Bazley's bounds for two electrons on a 3-sphere, with screened Coulomb repulsion

Two electrons on the surface of a 3-sphere in ℝ⁴ have H = −½(∇₁² + ∇₂²) + V, with V = 5/(0.25r + r³) along the chord r, for unit radius. E is the second level of symmetry ³Dᵉ, whose states are functions of r times x₁y₁ − x₂y₂.

Bounds are rounded outwards (lower ones down, upper ones up). Gaps and other percentages come from the printed numbers.

Write the state as f(r) times the free state with orbital momenta 0 and 2. On f, H = 4 + K + V, and means ⟨…⟩ have the weight r⁴(4 − r²)^(3/2) on [0, 2]. Here Krᵏ = ¼k(k + 8) rᵏ − k(k + 3) rᵏ⁻², so Kr² = −10 + 5r² and Kr⁴ = −28r² + 12r⁴. ⟨Krᵏ⟩ = 0 and ⟨r⟩ = μ = (4096/945)/π ≈ 1.379680 give ⟨r²⟩ = 2, ⟨r³⟩ = (24/11)μ, ⟨r⁴⟩ = 14/3, ⟨r⁵⟩ = (768/143)μ, ⟨r⁶⟩ = 12, ⟨r⁷⟩ = (2048/143)μ, ⟨r⁸⟩ = 33, ⟨r⁹⟩ = (98304/2431)μ and ⟨r¹¹⟩ = (5505024/46189)μ.

K has eigenfunctions f₀ = 1, f₁ = 1 − (1/2)r² and f₂ = 1 − (6/5)r² + (3/10)r⁴, at 0, 5 and 12, and ⟨f₁²⟩ = ⟨1 − r² + (1/4)r⁴⟩ = 1 − 2 + 7/6 = 1/6 and ⟨f₂²⟩ = ⟨1 − (12/5)r² + (51/25)r⁴ − (18/25)r⁶ + (9/100)r⁸⟩ = 1 − 24/5 + 238/25 − 216/25 + 297/100 = 1/20. If P projects on the first n, Schwarz's inequality gives Bazley's V ≥ P(PV⁻¹P)⁻¹P. K plus this smaller operator is an n × n matrix with all other levels untouched, so its levels are lower bounds. V⁻¹ = (0.25r + r³)/5 needs
⟨f₀|0.25r + r³|f₀⟩ = ⟨(1/4)r + r³⟩ = (1/4)μ + (24/11)μ = (107/44)μ
⟨f₀|0.25r + r³|f₁⟩ = ⟨(1/4)r + (7/8)r³ − (1/2)r⁵⟩ = (1/4)μ + (21/11)μ − (384/143)μ = −(301/572)μ
⟨f₁|0.25r + r³|f₁⟩ = ⟨(1/4)r + (3/4)r³ − (15/16)r⁵ + (1/4)r⁷⟩ = (1/4)μ + (18/11)μ − (720/143)μ + (512/143)μ = (19/44)μ
⟨f₀|0.25r + r³|f₂⟩ = ⟨(1/4)r + (7/10)r³ − (9/8)r⁵ + (3/10)r⁷⟩ = (1/4)μ + (84/55)μ − (864/143)μ + (3072/715)μ = (7/220)μ
⟨f₁|0.25r + r³|f₂⟩ = ⟨(1/4)r + (23/40)r³ − (59/40)r⁵ + (69/80)r⁷ − (3/20)r⁹⟩ = (1/4)μ + (69/55)μ − (5664/715)μ + (8832/715)μ − (73728/12155)μ = −(6337/48620)μ
⟨f₂|0.25r + r³|f₂⟩ = ⟨(1/4)r + (2/5)r³ − (189/100)r⁵ + (93/50)r⁷ − (279/400)r⁹ + (9/100)r¹¹⟩ = (609253/4618900)μ.
Normalized, V⁻¹ ≈ [[0.6710, −0.3557, 0.03926], [−0.3557, 0.7149, −0.3940], [0.03926, −0.3940, 0.7279]], which is inverted before rounding.
For n = 2, inverting and adding K gives [[2.0240, 1.0069], [1.0069, 6.8997]], with second eigenvalue 4.46185 + √(2.43785² + 1.0069²) ≈ 7.099 < 12, so E − 4 ≥ 7.099.
For n = 3, inverting and adding K gives [[2.2422, 1.4946, 0.6880], [1.4946, 7.9895, 1.5374], [0.6880, 1.5374, 14.1687]], with second eigenvalue 7.917 < 21, so E − 4 ≥ 7.916.

Rayleigh–Ritz in the same functions gives upper bounds. Here are the bounds on E − 4, with gaps relative to V's shift of this level, about 3.09.
n | lower | upper | gap
2 | 7.099 | 9.695 | 84%
3 | 7.916 | 8.153 | 7.7%
4 | 8.053 | 8.099 | 1.5%
8 | 8.08799 | 8.08847 | 0.016%
16 | 8.088363 | 8.088380 | 0.00055%
32 | 8.0883762 | 8.0883773 | 3.6×10⁻⁵%
The last step divides the gap by 0.00055/(3.6×10⁻⁵) ≈ 15 ≈ 2^3.9, and 88% of the rest is the lower bound's, measured from the middle of the final enclosure. Even functions miss the cusp f′(0)/f(0) = 5. Inner projections and Rayleigh–Ritz on 12 powers of r, odd ones included (70 ms), give 8.0883771639 ≤ E − 4 ≤ 8.0883771671. Altogether 12.0883771639 ≤ E ≤ 12.0883771671.